Is there a gap in a qutrit chain with the moves 01 ↔ 02 and 10 ↔ 21?

Each site of an infinite chain has the states |0⟩, |1⟩, |2⟩, and H = Σhᵢ, where hᵢ acts on 2 consecutive sites as P₁ + P₂ + P₃, with orthogonal projectors on
P₁: 3|01⟩ − |02⟩
P₂: |10⟩ − 2|21⟩
P₃: the span of |20⟩, |22⟩
Bound Δ, the infimum of the positive spectrum over all finite defects and domain walls between zero-energy states.

All bounds are rounded outwards (lower ones down, upper ones up). The percentage width comes from the printed bounds, as does the percentage after “at least”, which is rounded down.

Up to period 3, the repeating patterns on which no term acts are 0 and 1.

Upper bounds. H maps a finite defect in such patterns only to other shapes and positions of it, and any positive level among these is at least Δ. A search of hundreds of defects for low levels gave these examples:
- …000 122 000… and …000 222 000… form a closed class, which stays in place. On it 10H = [[29,−3], [−3,31]]. Here the lowest level is (30 − √10)/10 ≤ 2.684.
- …000 12 000… and …000 22 000… form a closed class, which stays in place. On it 10H = [[19,−3], [−3,21]]. Here the lowest level is (20 − √10)/10 ≤ 1.684.
- …111 2 000… cannot move. On it H = 1.
- …111 000… reaches more than 1000 shapes. Keeping 3, 10, 40, 200, 1000 of them, always adding the narrowest neighbour (widths up to 3, 10, 40, 200, 1000), and minimizing ⟨H²⟩/⟨H⟩, which ignores zero modes, gives Δ ≤ 0.0690, 0.0213323, 0.0213323, 0.0213323, 0.0213323.

On 3 sites, h₁+h₂ splits the strings on which it acts into connected classes:
001 002 (and 1 more with this spectrum): [[9,−3], [−3,1]]/10, eigenvalues 0, 1
010 011 020 021: [[11,0,−3,−4], [0,9,0,−3], [−3,0,11,0], [−4,−3,0,9]]/10, characteristic polynomial 125x⁴ − 500x³ + 705x² − 410x + 81, eigenvalues 0.420, 0.846, 1.15, 1.58
012 022: [[9,−3], [−3,11]]/10, characteristic polynomial 10x² − 20x + 9, eigenvalues (10 − √10)/10, (10 + √10)/10
100 210 221: [[1,−2,0], [−2,5,−2], [0,−2,9]]/5, characteristic polynomial (x − 1)(25x² − 50x + 1), eigenvalues (5 − 2√6)/5, 1, (5 + 2√6)/5
101 102 211 212: [[11,−3,−4,0], [−3,3,0,−4], [−4,0,8,0], [0,−4,0,8]]/10, characteristic polynomial x(x − 1)(5x² − 10x + 4), eigenvalues 0, (5 − √5)/5, 1, (5 + √5)/5
120 (and 2 more with this spectrum): 1
201 202: [[19,−3], [−3,11]]/10, eigenvalues 1, 2
220 (and 1 more with this spectrum): 2

Lower bounds. Let εₘ be the least nonzero level of m consecutive terms with open ends. Terms more than 1 apart commute, so their products are ≥ 0, and ‖h‖ ≤ 1. Squaring the block and adding its translates, as Knabe did, then gives Δ ≥ (mεₘ − 1)/(m − 1), which no length below makes positive. More flexibly, a semidefinite program makes Σᵢⱼhᵢhⱼ/(m − |i − j|) − γΣhᵢ/m + Y⊗1 − 1⊗Y ≥ 0 on the block, where Y acts on the excited states of m − 1 terms, within each class of strings that they connect. Over all translates Y cancels and only distant products are missing, so H² ≥ γH and Δ ≥ γ.
m | largest matrix | εₘ ≥ | in the class of | unknowns in Y | γ | seconds
2 | 4 | 0.0202 | 100 | 4 | fails (≈ −0.41) | 0.02
3 | 8 | 0.0202 | 1001 | 35 | 0.0176 | 0.08
4 | 16 | 0.0202 | 11001 | 198 | 0.021309 | 0.2
5 | 32 | 0.0202 | 111001 | 990 | 0.0213320 | 0.8
6 | 64 | 0.0202 | 1111001 | – | not run | 0.2
7 | 128 | 0.0202 | 11111001 | – | not run | 0.4

What mattered at m = 5. Each version of that inequality is limited by a worst block state (uncertified), whose products at distance 0, 1, … add up to about the best γ, in units of its energy. With Y = 0 it has ≈0, ≈0, 25, 50, 25% of its energy on successive terms (averaged over degenerate states), whereas Y forces equal shares.
version | % of its energy in the leading parts of h | products by distance | γ
Y = 0 | P₂: 58, P₃: 42 | 1.000, −1.225, ≈0, ≈0, ≈0 | none
no products beyond distance 1 | P₂: 62, P₃: 38 | 1.000, −1.071 | none
full | P₂: 65, P₃: 35 | 1.0000, −1.0529, 0.0726, 0.0016, ≈0 | 0.0213320

So 0.0213320 ≤ Δ ≤ 0.0213323, a width of 0.0014% of the upper bound. The level ε₇ ≤ 0.0203, with ≈0, ≈0, ≈0, ≈0, 25, 50, 25% of its energy on successive terms (averaged over its degenerate states), lies at least 4.8% below Δ: the ends put it inside the bulk gap.